A quadrilateral in the magnetic field B = 1.2

The vertices are (0, 0), (6, 0), (4, 5) and (0, 2). Bound the lowest eigenvalue λ₁ of the continuum (−i∇ − A)², with curl A = B and hard walls.

Bounds, including that on |A|, are rounded outwards (lower ones down, upper ones up). Percentages come from the printed bounds.

The flux is 1.2×19/2π = 3.63 quanta. Take A = B(−0.5y + 0.9, 0.5x − 1.5).

corner | A/B | squared
(0, 0) | (0.9, −1.5) | 3.06
(6, 0) | (0.9, 1.5) | 3.06
(4, 5) | (−1.6, 0.5) | 2.81
(0, 2) | (−0.1, −1.5) | 2.26

So |A| ≤ 1.75B, and by the triangle inequality no √λₙ moves faster than 1.75 per unit of B. If the bound so carried for level n exceeds Ritz value n − 1, Lehmann–Goerisch restores tight lower bounds below n. Each step thus spends at least one level. At B = 0, where Lehmann–Goerisch starts the chain from Liu's bound on a higher level, 1.1449 ≤ λ₁ ≤ 1.1451. Each row carries one bound to the next field, checks it against the Ritz value below it, and encloses λ₁ there.

at the old B | new B | carried bound | Ritz | λ₁
λ₃₁ ≥ 24.53 | 0.01 | (√24.53 − 0.0175)² ≥ 24.35 | λ₃₀ ≤ 24.00 | 1.145 to 1.146
λ₂₈ ≥ 22.62 | 0.02 | (√22.62 − 0.0175)² ≥ 22.45 | λ₂₇ ≤ 21.94 | 1.145 to 1.146
λ₂₆ ≥ 21.10 | 0.03 | (√21.10 − 0.0175)² ≥ 20.93 | λ₂₅ ≤ 20.48 | 1.145 to 1.146
λ₂₅ ≥ 20.20 | 0.09 | (√20.20 − 0.105)² ≥ 19.26 | λ₂₄ ≤ 18.86 | 1.147 to 1.148
λ₂₁ ≥ 17.59 | 0.1 | (√17.59 − 0.0175)² ≥ 17.44 | λ₂₀ ≤ 17.12 | 1.147 to 1.148
λ₂₀ ≥ 16.79 | 0.11 | (√16.79 − 0.0175)² ≥ 16.64 | λ₁₉ ≤ 16.36 | 1.148 to 1.149
λ₁₉ ≥ 16.21 | 0.19 | (√16.21 − 0.14)² ≥ 15.10 | λ₁₈ ≤ 14.80 | 1.154 to 1.155
λ₁₈ ≥ 14.72 | 0.24 | (√14.72 − 0.0875)² ≥ 14.05 | λ₁₇ ≤ 13.83 | 1.160 to 1.161
λ₁₆ ≥ 13.64 | 0.28 | (√13.64 − 0.07)² ≥ 13.12 | λ₁₅ ≤ 12.96 | 1.166 to 1.167
λ₁₅ ≥ 12.87 | 0.29 | (√12.87 − 0.0175)² ≥ 12.74 | λ₁₄ ≤ 12.57 | 1.168 to 1.169
λ₁₄ ≥ 12.51 | 0.37 | (√12.51 − 0.14)² ≥ 11.53 | λ₁₃ ≤ 11.41 | 1.182 to 1.183
λ₁₃ ≥ 11.36 | 0.45 | (√11.36 − 0.14)² ≥ 10.43 | λ₁₂ ≤ 10.39 | 1.200 to 1.201
λ₁₂ ≥ 10.31 | 0.51 | (√10.31 − 0.105)² ≥ 9.646 | λ₁₁ ≤ 9.603 | 1.215 to 1.216
λ₁₁ ≥ 9.553 | 0.54 | (√9.553 − 0.0525)² ≥ 9.231 | λ₁₀ ≤ 9.148 | 1.224 to 1.225
λ₁₀ ≥ 9.109 | 0.61 | (√9.109 − 0.1225)² ≥ 8.384 | λ₉ ≤ 8.316 | 1.245 to 1.246
λ₉ ≥ 8.298 | 0.7 | (√8.298 − 0.1575)² ≥ 7.415 | λ₈ ≤ 7.363 | 1.277 to 1.278
λ₈ ≥ 7.346 | 0.78 | (√7.346 − 0.14)² ≥ 6.606 | λ₇ ≤ 6.547 | 1.308 to 1.309
λ₇ ≥ 6.540 | 0.84 | (√6.540 − 0.105)² ≥ 6.013 | λ₆ ≤ 5.932 | 1.334 to 1.335
λ₆ ≥ 5.926 | 0.97 | (√5.926 − 0.2275)² ≥ 4.870 | λ₅ ≤ 4.775 | 1.395 to 1.396
λ₅ ≥ 4.773 | 1.03 | (√4.773 − 0.105)² ≥ 4.325 | λ₄ ≤ 4.282 | 1.425 to 1.426
λ₄ ≥ 4.277 | 1.2 | (√4.277 − 0.2975)² ≥ 3.134 | λ₃ ≤ 3.113 | 1.52135 to 1.52136

After 21 steps with 541 quintic functions (5.7 s), 1.52135 ≤ λ₁ ≤ 1.52136, a width of 0.0027% of the magnetic shift, which is about 1.52136 − 1.1449 = 0.37646. Also 2.197 ≤ λ₂ ≤ 2.198 and 3.108 ≤ λ₃ ≤ 3.113. The Landau bound λ₁ ≥ B reaches 79% of λ₁, and the diamagnetic bound, which is the field-free 1.1449, reaches 75%. Uncertified, the field-free state has the position covariance C ≈ [0.734, 0.068; 0.068, 0.507], so its shift B² det C/tr C ≈ 0.426 in the best linear gauge is 1.13 times the true one.